Chiral XY chain with a biquadratic coupling in the potential (1 − cos x) + 0.4(1 − cos 3x)

An infinite classical chain has planar spins at angles xᵢ, and H = Σ [W(xᵢ₊₁ − xᵢ) + V(xᵢ)], with W(d) = 1 − cos(d − a) + 0.2(1 − cos 2d) and V(x) = (1 − cos x) + 0.4(1 − cos 3x). Bound the least energy per site, E₀, over all configurations and mean twists, for a = 30°, 65°, 80°, 125°, 150° and 160°.

Bounds are rounded outwards (lower ones down, upper ones up). Gaps come from the printed bounds.

Give the link from x to y the energy W(y − x) + (V(x) + V(y))/2 + u(y) − u(x). For any bounded u the last two terms telescope, so the cheapest link bounds E₀ from below. The symmetry (x, y) → (−y, −x) allows an odd u, so take u = Σ bₘ sin mx, with m = 1 to n. A linear program chooses the bₘ, and interval arithmetic on a refined grid, with a bound on the curvature between its points, proves each minimum. By periodicity only |y − x − a| ≤ π matters.

For a = 30°, the trial state, from a search of periodic ones, has every x = 0°. It gives E₀ ≤ 0.13398. With u = 0 a cheapest link runs from about −5° to 5°, and changes sin x by 0.17, which a chain cannot do on average. Percentages are relative to the upper bound.

n | bₘ | lower bound | gap
0 | – | 0.0897 | 33%
1 | 0.5 | 0.13397 | 0.0075%

For a = 65°, the trial state has every x = 0°. It gives E₀ ≤ 0.57739, while states with mean steps of 51.4° and 60° lie 72% and 84% higher (such comparisons use unrounded energies, and omit rivals with periods over 7 sites, which can lie closer or slightly lower). With u = 0 a cheapest link runs from about −11° to 11°, and changes sin x by 0.38.

n | bₘ | lower bound | gap
0 | – | 0.407 | 30%
1 | 0.9 | 0.57737 | 0.0035%

For a = 80°, the trial state has every x = 0°. It gives E₀ ≤ 0.82636, while states with mean steps of 51.4° and 60° lie 29% and 34% higher. With u = 0 a cheapest link runs from about −13° to 13°, and changes sin x by 0.45.

n | bₘ | lower bound | gap
0 | – | 0.603 | 27%
1 | 0.668 | 0.8030 | 2.8%
2 | 0.736, 0.120 | 0.82612 | 0.029%

For a = 125°, the trial state takes x = 0°, 110.4°, 249.6° and repeats 360° further on, a mean step of 120°. It gives E₀ ≤ 1.25494, while states with mean steps of 102.9° and 90° lie 3.4% and 6.0% higher. With u = 0 a cheapest link runs from about −117° to 9°, and changes sin x by 1.0.

n | bₘ | lower bound | gap
0 | – | 1.019 | 19%
1 | 0.188 | 1.2059 | 3.9%
2 | 0.1586, −0.0516 | 1.2105 | 3.5%
3 | 0.2183, −0.0452, 0.1286 | 1.25490 | 0.0032%

For a = 150°, the trial state takes x = 26.7°, 223.7°, 360°, 496.3°, 693.3°, 827.4°, 972.6° and repeats 1080° further on, a mean step of 154.3°. It gives E₀ ≤ 1.30397, while states with mean steps of 144° and 180° lie 1.7% and 1.7% higher. With u = 0 a cheapest link runs from about −125° to 15°, and changes sin x by 1.1.

n | bₘ | lower bound | gap
0 | – | 1.049 | 20%
1 | 0.13 | 1.178 | 9.7%
2 | 0.100, −0.072 | 1.188 | 8.9%
3 | 0.103, −0.101, 0.059 | 1.2534 | 3.9%
5 | not listed | 1.2832 | 1.6%
8 | not listed | 1.30097 | 0.23%

For a = 160°, the trial state takes x = −21.7°, 132.2° and repeats 360° further on, a mean step of 180°. It gives E₀ ≤ 1.26008, while states with mean steps of 154.3° and 144° lie 3.8% and 7.8% higher. With u = 0 a cheapest link runs from about −128° to 18°, and changes sin x by 1.1.

n | bₘ | lower bound | gap
0 | – | 1.086 | 14%
1 | 0.106 | 1.1967 | 5.0%
2 | 0.0785, −0.0862 | 1.2052 | 4.4%
3 | 0.078, −0.104, 0.023 | 1.2346 | 2.0%
5 | not listed | 1.25523 | 0.38%
8 | not listed | 1.25985 | 0.018%

The lower bounds took 5 s.